The ground state's angular momentum in a quantum ring in a uniform field

The Hamiltonian H = (−i∇ − A)² acts on the continuum ring 1/2 < r < 1, with ∂ψ/∂r = 0 at r = 1/2 and ψ = 0 at r = 1. The field is B = 4, in the hole too, plus a line of 0.5 flux quanta at the centre, so A_φ = 0.5/r + 2r. Which angular factor e^(imφ) has the lowest level E, and what is E?

Bounds are rounded outwards (lower ones down, upper ones up). Gaps come from the printed numbers.

The enclosed flux is Φ = 0.5 + 2r² quanta, and sector m has the potential (m − Φ)²/r². Since 1 ≤ Φ ≤ 2.5, any m < 1 or m > 3 has a higher potential everywhere than the nearer of those two, and can't be lowest. Put r = 1/2 + ½x and call the radial function f(x). For f > 0 obeying the boundary conditions, a sector's lowest level lies within the range of Hf/f (Barta). When its numerator and denominator are expanded in x^j(1 − x)^(n − j), with n the larger degree, Hf/f is a weighted mean of the ratios of their coefficients. Numerical solutions suggest separating the sectors at 13.8.

m = 1: Hf = [−(4 + 8x + 4x²)f″ − (4 + 4x)f′ + (4x² + 4x³ + x⁴)f]/(1 + 2x + x²), with f′(0) = 0.
  f = (1 − x)(43 + 43x − 29x² − 5x³ + 4x⁴), f′ = −144x + 72x² + 36x³ − 20x⁴,
  Hf/f = (576 + 1728x + 1180x² − 200x³ − 301x⁴ − 93x⁵ − 33x⁶ + 11x⁷ + 4x⁸)/(43 + 129x + 100x² − 20x³ − 35x⁴ + 3x⁵ + 4x⁶).
The ratios are 576/43 ≈ 13.40, 6336/473 ≈ 13.40, 29404/2207 ≈ 13.32, 75424/5697 ≈ 13.24, 117199/8890 ≈ 13.18, 113039/8586 ≈ 13.17, 65998/5016 ≈ 13.16, 21246/1624 ≈ 13.08, 2872/224 ≈ 12.82, all below 13.8.

m = 2: Hf = [−(4 + 8x + 4x²)f″ − (4 + 4x)f′ + (4 − 8x + 4x³ + x⁴)f]/(1 + 2x + x²).
  f = (1 − x)(17 + 17x − 4x² − 9x³ + 3x⁴), f′ = −42x − 15x² + 48x³ − 15x⁴,
  Hf/f = (236 + 724x + 700x² − 8x³ − 131x⁴ − 23x⁵ − 40x⁶ + 3x⁷ + 3x⁸)/(17 + 51x + 47x² − 19x⁴ − 3x⁵ + 3x⁶).
The ratios are 236/17 ≈ 13.88, 2612/187 ≈ 13.97, 12376/880 ≈ 14.06, 32612/2305 ≈ 14.15, 52189/3661 ≈ 14.26, 51929/3598 ≈ 14.43, 31337/2132 ≈ 14.70, 10446/696 ≈ 15.01, 1464/96 ≈ 15.25, all above 13.8.

m = 3: Hf = [−(4 + 8x + 4x²)f″ − (4 + 4x)f′ + (16 − 16x − 4x² + 4x³ + x⁴)f]/(1 + 2x + x²).
  f = (1 − x)(8 + 8x − x² − 3x³), f′ = −18x − 6x² + 12x³,
  Hf/f = (200 + 336x + 280x² + 160x³ + 92x⁴ + 16x⁵ − 13x⁶ − 3x⁷)/(8 + 24x + 23x² + 3x³ − 7x⁴ − 3x⁵).
The ratios are 200/8 ≈ 25.00, 1736/80 ≈ 21.70, 6496/335 ≈ 19.39, 13600/758 ≈ 17.94, 17252/995 ≈ 17.34, 13292/752 ≈ 17.68, 5751/300 ≈ 19.17, 1068/48 ≈ 22.25, all above 13.8.

So the ground state has m = 1. Polynomials fitted to flatten Hf/f about the numerical energies, checked exactly, for it and for m = 2, which lies about 0.940 higher:
degree | E ≥ | E ≤ | m = 2 level ≥ | ≤ | E's gap/splitting | seconds
3 | 13.0 | 16.3 | 12.8 | 17.4 | 3.5 | 0.009
4 | 12.8 | 14.4 | 13.3 | 16.6 | 1.7 | 0.01
6 | 13.249 | 13.289 | 14.191 | 14.226 | 0.043 | 0.02
8 | 13.26882 | 13.26945 | 14.2079 | 14.2095 | 6.7e-4 | 0.03
11 | 13.2691397 | 13.2691460 | 14.208672 | 14.208684 | 6.7e-6 | 0.04

The candidate sectors' lowest levels are about 13.269 (m = 1), 14.209 (m = 2) and 19.937 (m = 3).

The lowest sector as B is scaled, with the flux line fixed:
factor | m | lower | upper
0.3 | 1 | 13.0526 | 13.0527
0.55 | 1 | 12.9306 | 12.9307
0.85 | 1 | 13.0769 | 13.0770
1 | 1 | 13.2691 | 13.2692
1.1 | 1 | 13.4412 | 13.4413
So E is lower at factor 0.55 than at 0.3, although the field is stronger.